Diffusion coefficient of an exclusion process with neighbour-dependent hopping

Each site of an infinite chain is empty (0) or holds a particle (1). Strings of adjacent sites change at these rates:
0100 ⇌ 0010: 10 both ways
0101 ⇌ 0011: 1 both ways
1100 ⇌ 1010: 2 both ways
In equilibrium the sites are independent, and 0, 1 have probabilities 2/3, 1/3. Particles are conserved, so there is no gap: if nothing else is conserved, hydrodynamics predicts that a wave of small wave number k relaxes at the rate Dk². Bound the Green–Kubo coefficient D.

Bounds are rounded outwards (lower ones down, upper ones up). Percentages come from the printed bounds, and the one after “at least” is rounded down.

The density is 1/3, and the particle number's variance per site is χ = 2/9. By the Varadhan–Spohn formula, Dχ is the infimum of ΣPc(d + δG)². The sum is over the forward moves, of probability P, rate c and particle displacement d, and δG is the change in any weighted count G of local patterns. G = 0 gives Dχ ≤ (8/81)(10) + (4/81) + (4/81)(2) = 92/81, so D ≤ 46/9.

Upper bounds. Let N count a pattern, with * for any site. Scaling one count optimally removes b²/A, where b = ΣPc·d·δG and A = ΣPc·δG². For G = N(1*11) − N(11*1), the flux Pc splits by (d, δG) as (1, −1): 160/2187, (1, 0): 5564/6561, (1, 1): 1328/6561, (1, 2): 80/6561. The best distinct gains from a pattern of up to 4 sites that contains no 0, alone or less its mirror image:
G | b | A | D ≤
N(11) | −4/81 | 4/27 | 5.038
N(1*1) | 4/81 | 476/729 | 5.095
N(111) | −4/243 | 4/81 | 5.087
N(1*11) | 56/729 | 344/2187 | 4.943
N(11*1) | −56/729 | 328/2187 | 4.935
N(1*11) − N(11*1) | 112/729 | 2128/6561 | 4.784
Together, N(1*11) − N(11*1) and N(11) have A = [[2128,144], [144,972]]/6561 and b = (112/729, −4/81). The weights −A⁻¹b = (−198/395, 161/395) remove b·A⁻¹b, and give D ≤ 4.674.

Lower bounds. Take other reversible rates a, of either sign, on the same moves, such that forward minus backward rates in a window equal h(window less its last site) − h(window less its first). Then ΣPa·δG = 0 for every G, and Cauchy–Schwarz gives Dχ ≥ (ΣPad)²/Σ(Pa²/c).
With each rule padded to 4 sites, take a = 2 for 0100→0010, 1 for 0101→0011, 1 for 1100→1010. Then h = 2[*1*] − [*11] + [1*1] − [11*], where brackets test a pattern. So Dχ ≥ (8/27)²/(46/405), and D ≥ 80/23.
With each rule padded to 6 sites, take a = 13 for 001000→000100, 10 for 001001→000101, 10 for 101000→100100, 7 for 101001→100101, 5 for 001010→000110, 5 for 001011→000111, 2 for 101010→100110, 2 for 101011→100111, 5 for 011000→010100, 2 for 011001→010101, 5 for 111000→110100, 2 for 111001→110101. Then h = 13[**1**] − 3[**1*1] − 8[**11*] + 3[**111] + 3[*1**1] + 5[*1*1*] − 3[*1*11] − 8[*11**] + 3[*111*] + 3[1**1*] − 3[1*1**] − 3[11*1*] + 3[111**]. So Dχ ≥ (40/27)²/(208/81), and D ≥ 50/13.

Optimizing over all patterns, or all such rates, within a window:
sites | independent choices of a | D ≥ | D ≤ | seconds
2 | – | – | 5.038 | <0.01
3 | – | – | 5.038 | <0.01
4 | 1 | 3.478 | 4.672 | <0.01
5 | – | – | 4.559 | 0.01
6 | 2 | 3.846 | 4.513 | 0.03
7 | – | – | 4.495 | 0.1
8 | 5 | 4.333 | 4.487 | 0.7
10 | 14 | 4.405 | – | 1

So 4.405 ≤ D ≤ 4.487, a width of 1.8% of the upper bound. The uncorrelated estimate G = 0 is too high by at least 13%. With the same rates at other densities (a on 8 sites, G on 7):
density | bound from G = 0 | D ≥ | D ≤
1/19 | 9.125 | 9.047 | 9.072
1/7 | 7.715 | 7.367 | 7.472
3/5 | 2.320 | 1.733 | 1.783
9/11 | 0.7769 | 0.5907 | 0.5946